Torsional levels of 3-nitrofuran

Let φ be the O–N–C–C(also bonded to H and O) dihedral angle of 3-nitrofuran (SMILES O=[N+]([O-])c1ccoc1). In cm⁻¹, on 2π-periodic functions,

H = −F d²/dφ² + V, F = 0.755, V = 1065 − 1101 cos 2φ + 36 cos 4φ.

V was fitted to MP2/def2-TZVP energies along a relaxed scan (rms error 3 cm⁻¹), and F to the inverse reduced moment of inertia; the rounded numbers define H. Let E₀ < E₁ < … be the levels whose states are even in φ and have period π. Bound the ground level E₀ and the spacings above it, and find what they prove about the shape of 3-nitrofuran. All claims are about this model, not about experiment.

Bounds, including derived ones, the tabulated min U and any figure marked "at least" or "at most", are rounded outwards (lower ones down, upper ones up). Percentages come from the printed numbers.

Between 0° and 90°, V peaks at 90° (2202.0). The well at 0° has V = 0.000 and V″ = 3828.00, so its harmonic quantum is √(2·0.755·3828.00) = 76.028 and its harmonic ground level 38.014.

For any S(φ), Barta's inequality with exp S gives E₀ ≥ min U, where U = V − 0.755(S″ + S′²). A cosine series S makes U a polynomial in cos 2φ, whose minimum is checked by Sturm's theorem.

S = 12.5 cos 2φ gives U ≈ 829.063 − 1063.250 cos 2φ + 271.938 cos 4φ, with the minimum 37.474 at 6°.

S = 16.17076 cos 2φ − 0.90534 cos 4φ gives a U with the minima 37.89919 at 0° and 37.89933 at 10°.

S = 17.81083 cos 2φ − 1.564342 cos 4φ + 0.110988 cos 6φ gives a U with the minima 37.908007 at 4° and 37.908043 at 13°.

cosines in S | best min U found | distance to the upper bound 37.908310, relative to the zero-point energy 37.9 | time
1 | 37.47 | 1.2% | 70 ms
2 | 37.8991 | 0.024% | 100 ms
3 | 37.90800 | 0.00082% | 200 ms

Excited levels need another argument. Keep cos mφ for even m ≤ M. Within the omitted waves H ≥ 0.755m², and only the first 2 of them couple back, so a finite matrix bounds every level from below. That floor passes E₁ only from m ≈ √(188.7/0.755) = 15.8. The upper ends are Ritz values, and the results after this table use M = 48. Rows that would repeat the one above are left out.

M | E₀ | E₁ | time
8 | [−210, 58] | [78, 435] | 5 ms
16 | [−50, 39] | [40, 205] | 6 ms
24 | [37.9061, 37.9089] | [185.1, 188.8] | 8 ms
32 | [37.908309, 37.908310] | [188.66537, 188.66553] | 10 ms
40 | [37.908309, 37.908310] | [188.665477, 188.665478] | 10 ms

In this table Barta's bound with 3 cosines is passed at M = 32. The lowest harmonic level, 38.014, is too high by at least 0.10.

With E₁ in [188.665477, 188.665478], the spacing E₁ − E₀ is 150.75 to 150.76. The same truncation works in the other sectors, where the bounds are subtracted before rounding. Among sin mφ with even m, the lowest level is 75.600 to 75.601 above E₀. Among cos mφ with odd m, the lowest level is at most 2×10⁻⁹ above E₀. Among sin mφ with odd m, the lowest level is 75.600 to 75.601 above E₀. E₀ is about 2164.1 below the lowest peak, at 90°.

Gaps and ratios use the printed bounds unless stated. Intermediate decimals and uncertified values are each rounded from full precision.